Nucleation of superconductivity in a film in a stepped magnetic field

The linearized Ginzburg–Landau operator H = −∂²/∂x² + (−i∂/∂y − A(x))² + V(x) acts in the continuum strip, with ∂ψ/∂x = 0 at x = 0 and ∂ψ/∂x = 0 at x = 3. The field B = A′ is 0 for 0 < x < 1 and 2 for 1 < x < 3, and A(0) = 0. V is 0.5 for 0 < x < 1, and otherwise 0. Enclose E, the bottom of the spectrum.

Bounds are rounded outwards (lower ones down, upper ones up), and the least values of G and the parabolas' minima are rounded down. Gaps come from the printed numbers.

Here A = 0 and 2x − 2 in turn. For ψ = e^(iky)f(x), the potential for f is (A − k)² + V, with lowest level E(k).

From above, take f = 45 − 8x − 4x² on 0 < x < 2.5, and 0 elsewhere.
x | ∫f² | ∫f′² | ∫Af² | ∫A²f²
0 to 1 | 23783/15 | 448/3 | 0 | 0
1 to 2.5 | 3114/5 | 744 | 10071/20 | 22194/35
The best k is ⟨A⟩ ≈ 0.2280, with energy 0.4045 + 0.2871 − 0.0520 + 0.3590 (the last from V), so E ≤ 0.999.

At k = 0.2, for any continuous F, expanding ∫(f′ + Ff)² ≥ 0 bounds E(k) by the least of G = F′ − F² + (A − 0.2)² + V.
x | F | G | least
0 to 0.25 | 0.32x | 0.86 − 0.1024x² | 0.853
0.25 to 0.5 | −0.01 + 0.36x | 0.8999 + 0.0072x − 0.1296x² | 0.871
0.5 to 0.75 | −0.03 + 0.4x | 0.9391 + 0.024x − 0.16x² | 0.867
0.75 to 1 | −0.09 + 0.48x | 1.0119 + 0.0864x − 0.2304x² | 0.867
1 to 1.25 | −0.89 + 1.28x | 5.3279 − 6.5216x + 2.3616x² | 0.865
1.25 to 1.5 | −0.94 + 1.32x | 5.2764 − 6.3184x + 2.2576x² | 0.855
1.5 to 1.75 | −0.94 + 1.32x | 5.2764 − 6.3184x + 2.2576x² | 0.878
1.75 to 2 | −0.45 + 1.04x | 5.6775 − 7.864x + 2.9184x² | 0.853
2 to 2.25 | 1.07 + 0.28x | 3.9751 − 9.3992x + 3.9216x² | 0.863
2.25 to 2.5 | 5.12 − 1.52x | −22.8944 + 6.7648x + 1.6896x² | 0.880
2.5 to 2.75 | 14.42 − 5.24x | −208.3364 + 142.3216x − 23.4576x² | 0.857
2.75 to 3 | 24.1 − 8.76x | −584.73 + 413.432x − 72.7376x² | 0.927
The boundary terms have the right sign, as F(0) = 0 ≥ 0 and F(3) = −2.18 ≤ 0, so E(0.2) ≥ 0.853, against an uncertified estimate of 0.930.

A ranges from 0 to 4, and beyond those k the potential only rises. In between, E(k) − k² is a minimum of functions linear in k, so it's concave and lies above its chords. Fine step potentials bound E(k) at each node:
k | E(k) ≥ | parabola below E back to the last node (rounded) | its minimum
0 | 0.965 | – | –
0.2 | 0.930 | k² − 0.3750k + 0.9650 | 0.929 at 0.19
0.3 | 0.937 | k² − 0.4300k + 0.9760 | 0.929 at 0.22
0.9 | 1.243 | k² − 0.6900k + 1.0540 | 0.934 at 0.35
2 | 1.495 | k² − 2.6709k + 2.8368 | 1.053 at 1.34
2.9 | 1.178 | k² − 5.2522k + 7.9994 | 1.102 at 2.63
4 | 1.999 | k² − 6.1536k + 10.6135 | 1.146 at 3.08
The weakest stretch, 0.2 to 0.3, gives E ≥ 0.929.

Finite elements at k = 0.207 give E ≤ 0.930481. Adding nodes where the bound is weakest, with each E(k) bounded to five places:
nodes | weakest k | lower | gap/max abs(B) | seconds
2 | 1.87 | −2.6 | 1.8 | 0.06
4 | 2.87 | 0.73 | 0.10 | 0.09
7 | 0.22 | 0.93019 | 1.5e-4 | 0.2
9 | 0.21 | 0.930413 | 3.4e-5 | 0.2
With 9 nodes, the parabolas stay above the unrounded upper bound outside [0.16, 0.22], so any minimizing k lies there.

At k = 0.207, ⟨x⟩ ≈ 0.72, ⟨(A − k)²⟩ ≈ 0.210 and E″ ≈ 1.6, and the regions hold 0.7220 and 0.2780 of the state (uncertified).